Order of two Bloch levels at Γ in a body-centred orthorhombic lattice with space group Immm

A particle in the infinite continuum has H = −∇² + V, with

V = −0.6 C₁ + 0.4 C₂ − 0.3 C₃
C₁ = cos x cos y
C₂ = cos x cos z
C₃ = cos 2y

The coordinates are the phases bᵢ·r of the conventional cell's reciprocal basis, so ∇² = ∂x² + 0.75∂y² + 1.25∂z², with energies in units of ħ²b₁²/2m. Reciprocal vectors G = (h, j, l) have integer entries with h + j + l even, and |G|² = h² + 0.75j² + 1.25l².

At Bloch vector k = (0, 0, 0), sector A is even under (x, y, z) → (−x, y, z) and (x, y, −z), and odd under (x, −y, z). Sector B is even under (x, −y, −z) and (x, y, −z), and odd under (−x, y, z). Bound their lowest levels, E_A and E_B, and Δ = E_B − E_A.

Bounds are rounded outwards (lower ones down, upper ones up). Percentages, and bounds on Δ for this V, come from the printed numbers.

Term by term, V ≥ v = −(0.6×1 + 0.4×1 + 0.3×1) = −1.3.

Sector A has symmetrized waves of kinetic energy 1.75, 2, 3, …, of which nine are needed.

function | kinetic energy t | mean square
f₁ = cos x sin y | 1.75 | 1/4
f₂ = sin y cos z | 2 | 1/4
f₃ = sin 2y | 3 | 1/2
f₄ = cos x sin 2y cos z | 5.25 | 1/8
f₅ = cos 2x sin y cos z | 6 | 1/8
f₆ = cos x sin y cos 2z | 6.75 | 1/8
f₇ = cos 2x sin 2y | 7 | 1/4
f₈ = cos x sin 3y | 7.75 | 1/4
f₉ = sin 3y cos z | 8 | 1/4

C₁f₁ = (1/4) f₃ + (1/4) f₇
C₂f₁ = (1/2) f₂ + (1/2) f₅
C₃f₁ = −(1/2) f₁ + (1/2) f₈
Vf₁ = 0.15 f₁ + 0.2 f₂ − 0.15 f₃ + 0.2 f₅ − 0.15 f₇ − 0.15 f₈
C₁f₂ = (1/2) f₄
C₂f₂ = (1/2) f₁ + (1/2) f₆
C₃f₂ = −(1/2) f₂ + (1/2) f₉
Vf₂ = 0.2 f₁ + 0.15 f₂ − 0.3 f₄ + 0.2 f₆ − 0.15 f₉

So f₁ has energy θ = 1.75 + 0.15 = 1.9, and squared couplings (after normalization) w₂ = 0.2² = 0.04, w₃ = 0.15²×2 = 0.045, w₅ = 0.2²/2 = 0.02, w₇ = 0.15² = 0.0225 and w₈ = 0.15² = 0.0225. Orthogonal to f₁ and f₂, H ≥ t + v ≥ 3 − 1.3 = 1.7. So E = 1.53 is a lower bound if the Schur complement of H − E on f₁ and f₂ is nonnegative. Each other function lowers that by at most the product of its couplings over t + v − E, which leaves 1/4 × [[a, b], [b, c]], with
a = 0.37 − 0.045/0.17 − 0.02/3.17 − 0.0225/4.17 − 0.0225/4.92 ≥ 0.089
c = 0.62 − 0.045/2.42 − 0.02/3.92 − 0.0225/5.17 ≥ 0.591
b = 0.2
As a > 0 and ac ≥ b², E_A ≥ 1.53. From above, f₁ + u f₂ has energy (1.9 + 0.4 u + 2.15 u²)/(1 + u²), and u = −0.55 gives E_A ≤ 1.79.

Sector B starts at t = 1.75, 2.25, 4, …, of which eight are needed.

function | t | mean square
g₁ = sin x cos y | 1.75 | 1/4
g₂ = sin x cos z | 2.25 | 1/4
g₃ = sin 2x | 4 | 1/2
g₄ = sin 2x cos y cos z | 6 | 1/8
g₅ = sin 2x cos 2y | 7 | 1/4
g₆ = sin x cos 3y | 7.75 | 1/4
g₇ = sin 3x cos y | 9.75 | 1/4
g₈ = sin 3x cos z | 10.25 | 1/4

C₁g₁ = (1/4) g₃ + (1/4) g₅
C₂g₁ = (1/2) g₄
C₃g₁ = (1/2) g₁ + (1/2) g₆
Vg₁ = −0.15 g₁ − 0.15 g₃ + 0.2 g₄ − 0.15 g₅ − 0.15 g₆
C₁g₃ = (1/2) g₁ + (1/2) g₇
C₂g₃ = (1/2) g₂ + (1/2) g₈
C₃g₃ = g₅
Vg₃ = −0.3 g₁ + 0.2 g₂ − 0.3 g₅ − 0.3 g₇ + 0.2 g₈

Here θ = 1.75 − 0.15 = 1.6, and w₃ = 0.15²×2 = 0.045, w₄ = 0.2²/2 = 0.02, w₅ = 0.15² = 0.0225 and w₆ = 0.15² = 0.0225. Keeping g₁ and g₃, with E = 0.943 below 2.25 − 1.3:
a = 0.657 − 0.02/3.757 − 0.0225/4.757 − 0.0225/5.507 ≥ 0.6428
c = 6.114 − 0.04/0.007 − 0.09/4.757 − 0.09/7.507 − 0.04/8.007 ≥ 0.3638
|b| = |−0.3 − 0.045/4.757| ≤ 0.3095
As a > 0 and ac ≥ b², E_B ≥ 0.943. From above, g₁ + u g₃ has energy (1.6 − 0.6 u + 8 u²)/(1 + 2 u²), and u = 0.062 gives E_B ≤ 1.582.

So far −0.847 ≤ Δ ≤ 0.052, which leaves the order open. Now let P project on a sector's n functions of least kinetic energy, listed above or not. Ritz's upper bound ignores the rest. Schur's lower bound keeps the couplings to them, but lowers V to −1.3 among them. Aronszajn's lowers W = V + 1.3 ≥ 0 to WP(PWP)⁻¹PW, and also bounds the second level, which Temple's inequality needs.

sector | n | Ritz (upper) | Schur | Aronszajn | Temple | (upper − best lower)/splitting | time
A | 1 | 1.90 | 0.66 | 0.69 | no bound | 691% | 4 ms
A | 3 | 1.761 | 1.736 | 1.736 | 1.575 | 14% | 3 ms
A | 7 | 1.7480 | 1.7406 | 1.7408 | 1.6750 | 4.1% | 4 ms
A | 16 | 1.742072 | 1.742046 | 1.742047 | 1.741469 | 0.014% | 4 ms
A | 36 | 1.74204893 | 1.74204890 | 1.74204890 | 1.74204789 | 1.7×10⁻⁵% | 8 ms
B | 1 | 1.60 | 0.94 | 0.94 | no bound | 377% | 4 ms
B | 3 | 1.582 | 1.562 | 1.563 | 1.463 | 11% | 4 ms
B | 7 | 1.5709 | 1.5658 | 1.5659 | 1.5315 | 2.9% | 4 ms
B | 16 | 1.5668876 | 1.5668775 | 1.5668776 | 1.5666801 | 0.0057% | 4 ms
B | 38 | 1.56687830 | 1.56687828 | 1.56687828 | 1.56687821 | 1.1×10⁻⁵% | 7 ms

Hence −0.17517065 ≤ Δ ≤ −0.17517060, and B is lower. Among all the levels at this k (uncertified), E_A is band 5 and E_B is band 3.

First-order perturbation theory gives Δ = −0.3. Second order gives 1.9 − 0.04/0.25 − 0.045/1.25 − 0.02/4.25 − 0.0225/5.25 − 0.0225/6 ≈ 1.69126 for A, which is provably too low, by about 29% of |Δ|. For B it gives 1.6 − 0.045/2.25 − 0.02/4.25 − 0.0225/5.25 − 0.0225/6 ≈ 1.56726, which is provably too high, by about 0.22% of |Δ|.

With λV in place of V, the two unrounded second-order sums predict Δ ≈ −0.3 λ + 0.176 λ².

λ | predicted | certified Δ
−1 | 0.476 | [0.413, 0.414]
0.25 | −0.0640 | [−0.0644, −0.0643]
0.5 | −0.106 | [−0.111, −0.110]
1 | −0.124 | [−0.176, −0.175]
2 | 0.104 | [−0.256, −0.255]
4 | 1.62 | [−0.349, −0.348]